Entropy of a four-state model with exclusions up to second neighbours on the square lattice

Each site of the infinite square lattice is in one of the states a, b, c, d. Horizontal, vertical and diagonal neighbours may not form the pairs ad, bc or dd, in either order. All allowed configurations have weight 1. Bound κ = lim Z^(1/N), where Z sums these weights on a rectangle of N sites with free boundaries. The entropy per site is ln κ.

Bounds are rounded outwards (lower ones down, upper ones up), and the gaps between them come from the printed numbers.

Let λₙ and μₙ be the growth factors of Z per row on an open strip and on a cylinder, with rows of n sites. Building Z column by column instead uses a matrix S that is symmetric, because the weights are mirror symmetric. Rayleigh's principle for S, with half of a strip as trial vector, gives κ^(n−m) ≥ λₙ/λₘ for odd m < n, and tr Sⁿ gives κⁿ ≤ μₙ for even n (Calkin–Wilf).

Each growth factor is the top eigenvalue of a transfer matrix T. Rows equivalent under spatial symmetry or exchanging b with c form one class, as do those joined by a slash, which continue alike. Entry (i, j) sums the weights of all rows of class j that can follow one of class i. Rows that are forbidden, or that nothing can follow, are left out.

Strip of 1, on a, b, d: T = [1 2 0; 1 1 1; 0 2 0] has the characteristic factor x³ − 2x² − 3x + 2, so λ₁ ≈ 2.8136.
Strip of 2, on aa, ab, bb, bd: T = [1 4 2 0; 1 2 1 0; 1 2 1 2; 0 0 1 0] has the characteristic factor x⁴ − 4x³ − 5x² + 6x + 4, so λ₂ ≈ 4.7494. Closing it changes nothing, so μ₂ = λ₂.
Strip of 3, on aaa, aab, aba/bab, abb, abd, bac, bbb, bbd, bdb/dbd: T = [1 4 4 4 0 2 2 0 0; 1 3 2 2 0 1 1 0 0; 1 2 2 2 0 0 1 0 0; 1 2 2 2 1 0 1 1 0; 0 0 0 1 0 0 1 0 0; 1 2 0 0 0 1 0 0 0; 1 2 2 2 2 0 1 2 2; 0 0 0 1 0 0 1 1 0; 0 0 0 0 0 0 1 0 0] maps (208, 129, 109, 115, 25, 55, 123, 28, 13) to (1976, 1221, 1037, 1090, 238, 521, 1169, 266, 123), so 123/13 ≤ λ₃ ≤ 238/25. Numerically, λ₃ ≈ 9.4888.
Cylinder of 3, on aaa, aab/abb, bbb, bbd: T = [1 12 2 0; 1 6 1 0; 1 6 1 3; 0 0 1 0] maps (183, 102, 106, 12) to (1619, 901, 937, 106), so 901/102 ≤ μ₃ ≤ 1619/183. Numerically, μ₃ ≈ 8.8366.
Strip of 4, on aaaa, aaab, aaba, aabb, aabd, abab/abba/baab, abac, abbb, abbd/babd, abdb, baac, babb, bacc, bacd, bbbb, bbbd, bbdb, bdbd/dbbd: T = [1 4 4 4 0 8 4 4 0 0 2 4 4 0 2 0 0 0; 1 3 3 3 0 4 2 2 0 0 1 2 2 0 1 0 0 0; 1 3 2 2 0 4 1 2 0 0 1 2 1 0 1 0 0 0; 1 3 2 2 1 4 1 2 2 0 1 2 1 1 1 1 0 0; 0 0 0 1 0 0 0 1 0 0 0 1 1 0 1 0 0 0; 1 2 2 2 0 4 0 2 0 0 0 2 0 0 1 0 0 0; 1 2 1 1 0 0 1 0 0 0 1 0 1 0 0 0 0 0; 1 2 2 2 1 4 0 2 2 1 0 2 0 0 1 1 1 0; 0 0 0 1 0 0 0 1 0 0 0 1 0 0 1 0 0 0; 0 0 0 0 0 0 0 1 0 0 0 0 0 0 1 0 0 0; 1 2 2 2 0 0 2 0 0 0 1 0 2 0 0 0 0 0; 1 2 2 2 1 4 0 2 2 0 0 2 0 0 1 1 0 0; 1 2 1 1 1 0 1 0 0 0 1 0 1 1 0 0 0 0; 0 0 0 1 0 0 0 0 0 0 0 0 1 0 0 0 0 0; 1 2 2 2 2 4 0 2 4 2 0 2 0 0 1 2 2 3; 0 0 0 1 0 0 0 1 0 0 0 1 0 0 1 1 1 0; 0 0 0 0 0 0 0 1 0 0 0 0 0 0 1 1 0 0; 0 0 0 0 0 0 0 0 0 0 0 0 0 0 1 0 0 0] maps (144, 89, 77, 81, 18, 67, 31, 71, 16, 8, 43, 70, 32, 6, 76, 17, 9, 4) to (2722, 1680, 1459, 1532, 330, 1264, 586, 1348, 298, 147, 807, 1331, 610, 113, 1444, 324, 164, 76), so 164/9 ≤ λ₄ ≤ 610/32. Numerically, λ₄ ≈ 18.917.
Cylinder of 4, on aaaa, aaab, aabb/abab, abac, abbb, abdb, bbbb, bbbd, bdbd: T = [1 8 12 4 8 0 2 0 0; 1 5 6 1 4 0 1 0 0; 1 4 6 0 4 0 1 0 0; 1 2 0 1 0 0 0 0 0; 1 4 6 0 4 1 1 1 0; 0 0 0 0 1 0 1 0 0; 1 4 6 0 4 4 1 4 2; 0 0 0 0 1 0 1 1 0; 0 0 0 0 0 0 1 0 0] maps (31, 17, 16, 4, 16, 2, 17, 2, 1) to (537, 297, 276, 69, 280, 33, 294, 35, 17), so 33/2 ≤ μ₄ ≤ 35/2. Numerically, μ₄ ≈ 17.372.

Each eigenvalue lies between a Rayleigh quotient and the largest ratio (Tv)ᵢ/vᵢ of a positive vector (Collatz–Wielandt), and what follows uses those enclosures unrounded, or the exact values. The table takes the best m, and gives the least gap so far in ln κ over the entropy, Δ ≈ 0.70 per site.
n | m | κ ≥ | κ ≤ | gap/Δ | time
2 | 1 | 1.6880 | 2.1794 | 37% | <0.01 s
3 | 1 | 1.8364 | – | 24% | <0.01 s
4 | 3 | 1.9935 | 2.0416 | 3.4% | <0.01 s
5 | 3 | 1.9967 | – | 3.2% | <0.01 s
6 | 5 | 2.0016 | 2.0231 | 1.5% | 0.03 s
7 | 5 | 2.0023 | – | 1.5% | 0.03 s
8 | 7 | 2.0041 | 2.0171 | 0.92% | 1 s
9 | 7 | 2.0045 | – | 0.90% | 1 s

The trial vector may also weight the states a, b, c, d along each side of the strip: (3, 1, 3, 0) lifts √(λ₃/λ₁) from 1.8364 to 2.0062, and (3, 3, 1, 0) lifts √(λ₅/λ₃) from 1.9967 to 2.0109.

Altogether 2.0109 ≤ κ ≤ 2.0171, so 0.6985 ≤ ln κ ≤ 0.7017. With activities exp(∓0.2) for state a, μ₈ gives κ ≤ 1.8323 and κ ≤ 2.2539. By convexity, with κ ≥ 2.0109, its share ρ of the sites obeys 0.46 ≤ ρ ≤ 0.58.